Consistent marginals for the spin-5/2 XX chain

Each site n ∈ ℤ has a spin Sₙ of length 5/2 (ħ = 1), and

H = Σₙ [SˣₙSˣₙ₊₁ + SʸₙSʸₙ₊₁].

Bound the ground-state energy per site, e, by requiring a cluster's density matrix to look translation invariant.

Gaps and percentages come from the printed, rounded numbers.

On S₁S₂S₃, sharing each term equally among its copies gives

K = (1/2) (Sˣ₁Sˣ₂ + Sʸ₁Sʸ₂ + Sˣ₂Sˣ₃ + Sʸ₂Sʸ₃),

whose translates add up to H. The lowest sectors of K begin at −6.7351 for total Sᶻ = ±½ (27 states), −6.524 for ±3/2 (25) and −6.091 for ±5/2 (21). So e ≥ −6.7351 (bounds are verified and rounded outwards). Averaged over translations, the true state has the same reduced density matrix (marginal) on S₁S₂ and S₂S₃, and minimizing ⟨K⟩ under that condition raises the bound to −6.7200. To see what matters, each row below requires one more operator to have the same mean on all its copies in the cluster. Each was picked for its gain and simplicity, from up to 13 tried at that step.

operator | copies' means in the previous optimal density matrix | e ≥ | part of the full gain so far
(Sᶻₙ)² | 1.00, 1.19, 1.00 | −6.7200 | 100%

The multipliers of these conditions add terms that cancel between translates. Rounded, they give the certificate

K′ = 0.5 (Sˣ₁Sˣ₂ + Sʸ₁Sʸ₂) + 0.5 (Sˣ₂Sˣ₃ + Sʸ₂Sʸ₃) − 0.08 (Sᶻ₁)² + 0.16 (Sᶻ₂)² − 0.08 (Sᶻ₃)².

The lowest sectors of K′ begin at −6.7200 for total Sᶻ = ±½, −6.558 for ±3/2 and −6.215 for ±5/2. So e ≥ −6.7200.

Matrix-product states of bond dimension χ give e ≤ −6.477 (χ = 2), −6.508 (χ = 4) and −6.513 (χ = 8 to 32). The best product state found has −6.250, so the correlation energy is about 0.263. The table's three lower bounds impose no condition, equal means for the terms of H, and equal marginals. The gap from the third to −6.513 is given relative to the correlation energy.

cluster | states | no condition | terms of H | marginals | gap | time
S₁S₂ | 36 | −7.082 | −7.082 | −7.082 | 216% | 0.06 s
S₁S₂S₃ | 216 | −6.7351 | −6.7351 | −6.7200 | 79% | 0.2 s
S₁…S₄ | 1296 | −6.675 | −6.652 | −6.639 | 48% | 5 s

Hence −6.639 ≤ e ≤ −6.513. The lower bound comes from the marginals on S₁…S₄, by a separate certificate that is not printed. On S₁…S₄, operators outside H close 9% of the gap left at −6.652.

uncertified mean | optimum on 3 spins | on 4 | trial state
SˣₙSˣₙ₊₁ + SʸₙSʸₙ₊₁ | −6.720 | −6.639 | −6.514
(Sᶻₙ)² | 1.095 | 1.115 | 1.160

The optimum has entropy 1.00 bits on S₁S₂S₃ but 2.15 on S₁S₂, a drop that no translation-invariant state can have. On S₁…S₄ the drop is 2.1 bits.